Is Seidl's plan optimal for two electrons with a softened Coulomb repulsion?

On a continuous line, the unit cells from x = 0 to 13 have constant densities ρ = A 0.05, B 0.15, C 0.2, D 0.2, E 0.2, F 0.25, G 0.15, H 0.15, J 0.1, K 0.05, L 0.2, M 0.2, P 0.1. Pairs at distance d repel with w = 1/√(d² + 132.25). V is the least mean repulsion of any plan, a joint distribution of the 2 positions with density ρ.

Bounds on V are rounded outwards (lower ones down, upper ones up), and percentages come from the printed numbers. Numbers after “at least” are rounded down, and those after “within” up, as is the constant κ.

With ∫xρ = 12.8 and ∫x²ρ ≈ 106.47, the mean d² of a pair is at most 2(106.47 − 163.84/2) = 49.1, which would need a fixed centre of mass. As w is falling and convex in d², V ≥ 0.074.

The running totals of ρ are 0.05, 0.2, 0.4, 0.6, 0.8, 1.05, 1.2, 1.35, 1.45, 1.5, 1.7, 1.9, 2. Seidl's plan puts particles where they reach t and t + 1, for t uniform in (0, 1), moving linearly through
t | positions | repulsion, at the unrounded positions
0 | 0, 5.8 | 0.078
0.05 | 1, 6 | 0.080
0.2 | 2, 7 | 0.080
0.35 | 2.75, 8 | 0.079
0.4 | 3, 8.5 | 0.078
0.45 | 3.25, 9 | 0.078
0.5 | 3.5, 10 | 0.076
0.6 | 4, 10.5 | 0.076
0.7 | 4.5, 11 | 0.076
0.8 | 5, 11.5 | 0.076
0.9 | 5.4, 12 | 0.075
1 | 5.8, 13 | 0.074
Integrating over t gives V ≤ 0.07721525. The plan would be optimal if w were convex in d, but w is concave below d ≈ 8.13. The tangent at d = 14.63 stays under w down to 0, and using it on that stretch makes w convex and gives V ≥ 0.07346728. The two differ because neighbours come within 5.00.

A plan on cell centres becomes a continuous one, with the same distances, when all particles slide together across their cells. This one gives V ≤ 0.076009:
probability | cells | d | repulsion, rounded
0.05 | AL | 10 | 0.065618
0.15 | BL | 9 | 0.068479
0.2 | CM | 9 | 0.068479
0.05 | DJ | 5 | 0.079745
0.05 | DK | 6 | 0.077094
0.1 | DP | 9 | 0.068479
0.15 | EH | 3 | 0.084141
0.05 | EJ | 4 | 0.082130
0.05 | FF | 0 | 0.086957
0.15 | FG | 1 | 0.086630

For a lower bound, take any plan and round each coordinate up or down at random, independently and without bias, to a mesh of spacing h. That adds a variance of h²/6 on average, so if w″ ≤ κ the repulsion rises by at most κh²/6 for each pair. Here w″ peaks at d² = 198.375, and κ = 0.000134 suffices. Whatever the plan, each cell's weight goes equally to its ends, giving node occupations m. So for any potential u on the nodes, the rounded plan costs at least the mesh bound, Σmu + min(repulsion − Σu), minimized over all their configurations. For h = 1, with an optimal u rounded:
x = 0, 1, 2, 3, 4, 5, 6, 7, 8, 9, 10, 11, 12, 13: m = 0.025, 0.1, 0.175, 0.2, 0.2, 0.225, 0.2, 0.15, 0.125, 0.075, 0.125, 0.2, 0.15, 0.05; u = 0.002327, 0.005187, 0.008048, 0.010942, 0.013803, 0.015814, 0.01614, 0.015181, 0.013651, 0.011267, 0.008616, 0.005755, 0.002861, 0
Rounded down, Σmu is 0.0212061 and the minimum is 0.0546748, with particles at 0 and 10.

Finer meshes, with upper bounds from sliding plans across cells of side h (the best of which stands for V in gap/V), give
h | nodes | mesh bound | κh²/6, rounded up | V ≥ | V ≤ | gap/V | time
1 | 14 | 0.075880 | 0.000023 | 0.075857 | 0.076009 | 0.20% | 0.01 s
1/2 | 27 | 0.075929 | 0.000006 | 0.075923 | 0.075961 | 0.050% | <0.01 s
1/4 | 53 | 0.0759402 | 0.0000014 | 0.0759388 | 0.0759483 | 0.013% | 0.01 s
1/8 | 105 | 0.07594289 | 0.00000035 | 0.07594254 | 0.07594507 | 0.0033% | 0.03 s
1/16 | 209 | 0.07594373 | 0.00000009 | 0.07594364 | 0.07594427 | 0.00083% | 0.07 s
1/32 | 417 | 0.07594393 | 0.00000003 | 0.07594390 | 0.07594407 | 0.00022% | 0.2 s

In the finest mesh plan, particles can coincide, and the centre of mass has variance 0.49, against 3.3 in Seidl's. A particle's mean distance to its nearest neighbour, by its cell, is (uncertified)
cell | A | B | C | D | E | F | G | H | J | K | L | M | P
Seidl's plan | 5.40 | 5.00 | 5.19 | 6.19 | 6.50 | 6.46 | 5.00 | 5.12 | 5.50 | 6.13 | 6.50 | 6.53 | 6.90
mesh plan | 9.56 | 9.08 | 8.95 | 7.41 | 3.19 | 0.80 | 1.20 | 2.88 | 4.50 | 6.52 | 9.16 | 8.95 | 9.20

The best of these bounds are 0.07594390 ≤ V ≤ 0.07594407, so Seidl's plan is too high by at least 1.6%. Changing the range in w = 1/√(d² + s), and taking the better of the mesh h = 1/16 and the bounds from Seidl's plan:
s | V ≥ | V ≤ | Seidl's plan | which is
12.25 | 0.1459 | 0.1460 | 0.1460 | optimal, as the tangent at d = 4.46 leaves w unchanged at all its distances
49 | 0.108006 | 0.108008 | 0.109004 | too high by at least 0.92%
342.25 | 0.05082 | 0.05083 | 0.05145 | too high by at least 1.2%
1190.25 | 0.0284252 | 0.0284254 | 0.0285599 | too high by at least 0.47%